Proving the ground-state spin of a seven-site cluster with 10 bonds as a site energy varies

The seven sites have one orbital each, and the 10 bonds are 1–2–3–4, 5–6–7, 1–3, 1–4, 2–4, 2–5 and 3–5. The Hamiltonian is H = −t Σ hᵢⱼ + U Σ nᵢ↑nᵢ↓, where hᵢⱼ = Σσ (c†ᵢσ cⱼσ + h.c.) hops along a bond. Here t = −1 and U = 6, so energies are in units of |t|.

Let H(λ) be this Hamiltonian with the energy of site 6 lowered by λ. E(S) is the finite model's lowest energy with four electrons and total spin S. Which spin is lowest at each point of 3 ≤ λ ≤ 6?

Lower bounds are rounded down, intervals where the spin is proved are rounded inwards, and those that contain a crossing outwards. Percentages come from the printed intervals.

Values on a grid prove nothing in between, but each E is a minimum of functions linear in λ, and so is concave. It therefore lies above the chord through any two lower bounds, between their points, and below the straight line ⟨H(λ)⟩ of any one trial state, whose slope is that state's occupation of the shifted sites, with a minus sign. The lower bounds below come from verified Cholesky factorizations (the numbers of multiplets are 196 for S = 0 and 210 for S = 1; 0.3 s in all), and the lines from the lowest state at each point, rounded upwards.

λ | E(0) ≥ | line above E(0) | E(1) ≥ | line above E(1) | other spins ≥
3 | −7.1636 | −4.3154 − 0.9493λ | −7.3750 | −4.6294 − 0.9151λ | −7.1558
4.2 | −8.5263 | −3.4846 − 1.2003λ | −8.5460 | −3.9335 − 1.0981λ | −8.2441
4.4 | −8.7687 | −3.3837 − 1.2238λ | −8.7683 | −3.817 − 1.1252λ | −8.4301
4.5 | −8.8916 | −3.3297 − 1.2359λ | −8.8816 | −3.7538 − 1.1394λ | −8.5234
5 | −9.5256 | −3.0199 − 1.3011λ | −9.4702 | −3.3873 − 1.2165λ | −8.9935
6 | −10.8992 | −2.2061 − 1.4488λ | −10.7724 | −2.4297 − 1.3904λ | −9.9465

The lines above E(1) from λ = 3 and 4.2 meet at λ ≈ 3.80273, at a height of −8.1093. The nearest rival chord, under E(0), is at −8.0752 there and clears both ends too, so S = 1 on that whole interval. Between λ = 4.2 and 4.4, the chord under E(0) minus the line −3.9335 − 1.0981λ above E(1) goes from 0.01922 to −0.00356, which gives S = 1 from 4.2 up to 4.368. The points were chosen one at a time, each near the middle of a long stretch that was still open. Using every interval's chords and the lines from its two ends, they decide this much:

point added | proved | share of the range left open
3 and 6 | S = 1 on (3, 3.63); S = 0 on (5.61, 6) | 66%
5 | S = 1 on (3, 3.79); S = 0 on (4.79, 6) | 33%
4.5 | S = 1 on (3, 3.89); S = 0 on (4.46, 6) | 19%
4.2 | S = 1 on (3, 4.36); S = 0 on (4.42, 6) | 2.0%
4.4 | S = 1 on (3, 4.39); S = 0 on (4.4, 6) | 0.33%

The triplet and the singlet cross somewhere in 4.39 ≤ λ ≤ 4.40. At λ = 4.4 their lines' slopes are −1.1252 and −1.2238, so raising λ favours the singlet.